Sums of squares for the gap of a 5-state chain with a matrix-product ground state

On an infinite chain with the states |0⟩, |1⟩, |2⟩, |3⟩, |4⟩, Ω has amplitudes ⋯A(s₁)A(s₂)⋯, where
A(0) = [[2,0,0], [0,−1,0], [0,0,−1]]
A(1) = [[0,1,0], [0,0,1], [1,0,0]]
A(2) = [[0,0,0], [0,0,1], [1,0,0]]
A(3) = [[0,0,1], [−1,0,0], [0,−1,0]]
A(4) = [[0,1,0], [0,0,1], [−1,0,0]]
In H = Σhᵢ, each h = P₁ + P₂ + 3P₃ acts on 2 adjacent sites. The P's project on the spans of these vectors:
P₁: |34⟩ − |43⟩; |00⟩ + |13⟩ − |23⟩ − |31⟩ + |34⟩ + |43⟩; |13⟩ − |31⟩ + 2|32⟩; 2|13⟩ − 2|23⟩ + |31⟩ − |34⟩
P₂: |02⟩ − |20⟩ + |33⟩ − |40⟩; |01⟩ − |02⟩ − |04⟩ − |10⟩ + |20⟩ + |33⟩; 2|02⟩ − |04⟩ + |20⟩ − |33⟩ − |40⟩; |01⟩ + |02⟩ − |04⟩ + 2|10⟩ − |20⟩ − |33⟩ − |40⟩
P₃: |12⟩ − |42⟩; |12⟩ − |24⟩ + |30⟩; |22⟩ + |30⟩ + |41⟩; |03⟩ − |11⟩ − |12⟩ + |22⟩; |11⟩ − |12⟩ − |21⟩ + |22⟩; |11⟩ − |12⟩ − |22⟩ − |24⟩; |12⟩ − |14⟩ − |22⟩ + |24⟩; |12⟩ − |21⟩ − |22⟩ − |44⟩
Bound the bulk gap Δ.

All bounds are rounded outwards (lower ones down, upper ones up).

The entries of A(s₁)A(s₂) give the 2-site states that occur in Ω:
(1,1): 4|00⟩ − |13⟩ + |31⟩ + |32⟩ − |34⟩ − |43⟩
(1,2): 2|01⟩ + 2|04⟩ − |10⟩ − |33⟩ − |40⟩
(1,3): 2|03⟩ + |11⟩ + |12⟩ + |14⟩ − |30⟩ + |41⟩ + |42⟩ + |44⟩
(2,1): |03⟩ + |11⟩ + |12⟩ − |14⟩ + |21⟩ + |22⟩ − |24⟩ − 2|30⟩ + |41⟩ + |42⟩ − |44⟩
(2,2): |00⟩ − |13⟩ − |23⟩ − |31⟩ − |34⟩ − |43⟩
(2,3): −|01⟩ − |02⟩ − |04⟩ − |10⟩ − |20⟩ − |33⟩ − |40⟩
(3,1): −|01⟩ − |02⟩ + |04⟩ + 2|10⟩ + 2|20⟩ + |33⟩ − 2|40⟩
(3,2): |03⟩ + |11⟩ + |14⟩ + |21⟩ + |24⟩ + |30⟩ − |41⟩ − |44⟩
(3,3): |00⟩ + |13⟩ + |23⟩ − |31⟩ − |32⟩ − |34⟩ − |43⟩
They span 9 of 25 dimensions. Products of length 2 span all 3×3 matrices and 3 sites have exactly 9 zero-energy states. So on any longer stretch those differ only by their end indices, and Ω is the infinite chain's only one.

The transfer map E(X) = ΣA(s)XA(s)ᵀ is [[4,2,1], [1,1,3], [3,1,1]] on X₁₁,X₂₂,X₃₃ and [[−2,2,−1], [1,1,1], [0,−1,−2]] on X₁₂,X₂₃,X₃₁ (likewise transposed). From (x − 6)(x² + 1)(x³ + 3x² − x − 7)² = 0 its top eigenvalue is λ = 6, with left eigenvector L = diag(2, 1, 1) and right R = diag(11, 7, 8). The next in modulus is 2.25e^(±0.93πi), so the correlation length is 1.02.

One site has density matrix [[103,0,0,0,0], [0,33,19,0,11], [0,19,19,0,−3], [0,0,0,34,0], [0,11,−3,0,33]]/222. A single mode Σₓe^(ikx)(Oₓ − ⟨O⟩)Ω is orthogonal to Ω, so Δ is at most its energy f/S, where f and S are the Fourier sums over all x of ⟨O₀†HOₓ⟩ and of the connected Cₓ = ⟨O₀†Oₓ⟩. Cₓ and S come from unrounded values. The 9 best distinct bounds from the |s⟩⟨t|, with k the best multiple of π/2 or π/3 for each O:
O | ⟨O⟩ | C₀, C₁, C₂ | f | k | S | Δ ≤
|0⟩⟨0| | 103/222 | 0.249, 165/2738, 44/4107 | 0.3705 + 0.04375 cos k | 0 | 0.3868 | 1.08
|0⟩⟨1| | 0 | 11/74, −7/222, −67/7992 | 0.1652 − 0.03147 cos k | 2π/3 | 0.2046 | 0.885
|0⟩⟨2| | 0 | 19/222, −7/666, 11/3996 | 0.1091 − 0.01151 cos k | π | 0.1105 | 1.10
|0⟩⟨3| | 0 | 17/111, −47/1332, 79/7992 | 0.1724 + 0.01186 cos k | π | 0.2483 | 0.647
|0⟩⟨4| | 0 | 11/74, −7/222, 169/7992 | 0.1652 + 0.002437 cos k | π | 0.3129 | 0.521
|3⟩⟨2| | 0 | 19/222, −2/333, 1/296 | 0.163 − 0.0106 cos k | π | 0.107 | 1.63
|3⟩⟨4| | 0 | 11/74, 1/36, 17/3996 | 0.2815 + 0.009632 cos k | 0 | 0.2163 | 1.35
|4⟩⟨0| | 0 | 103/222, −7/222, 169/7992 | 0.726 + 0.00888 cos k | π | 0.628 | 1.15
|4⟩⟨3| | 0 | 17/111, 1/36, 17/3996 | 0.324 + 0.0346 cos k | 0 | 0.221 | 1.63
Optimizing a plane wave of one tensor B that replaces the A's on 1, 2, 3 sites (36, 180, 900 parameters, 6 s) gives Δ ≤ 0.151, 0.105, 0.0963 at k = π.

Lower bounds. Let εₘ be the least nonzero level of m consecutive terms with open ends. Terms more than 1 apart commute, so their products are ≥ 0, and ‖h‖ ≤ 3. Squaring the block and adding its translates, as Knabe did, then gives Δ ≥ (mεₘ − 3)/(m − 1), which no length below makes positive. More flexibly, a semidefinite program makes Σᵢⱼhᵢhⱼ/(m − |i − j|) − γΣhᵢ/m + Y⊗1 − 1⊗Y ≥ 0 on the block, where Y acts on the excited states of m − 1 terms, within each class of strings that they connect. Over all translates Y cancels and only distant products are missing, so H² ≥ γH and Δ ≥ γ.
m | largest matrix | εₘ ≥ | unknowns in Y | γ | seconds
2 | 47 | 0.0606 | 56 | fails (≈ −1.3) | 0.05
3 | 219 | 0.0961 | 2322 | fails (≈ −0.050) | 6

So Δ ≤ 0.0963, and none of these lower bounds is positive. A ring of 6 sites has gap 0.0925 (uncertified).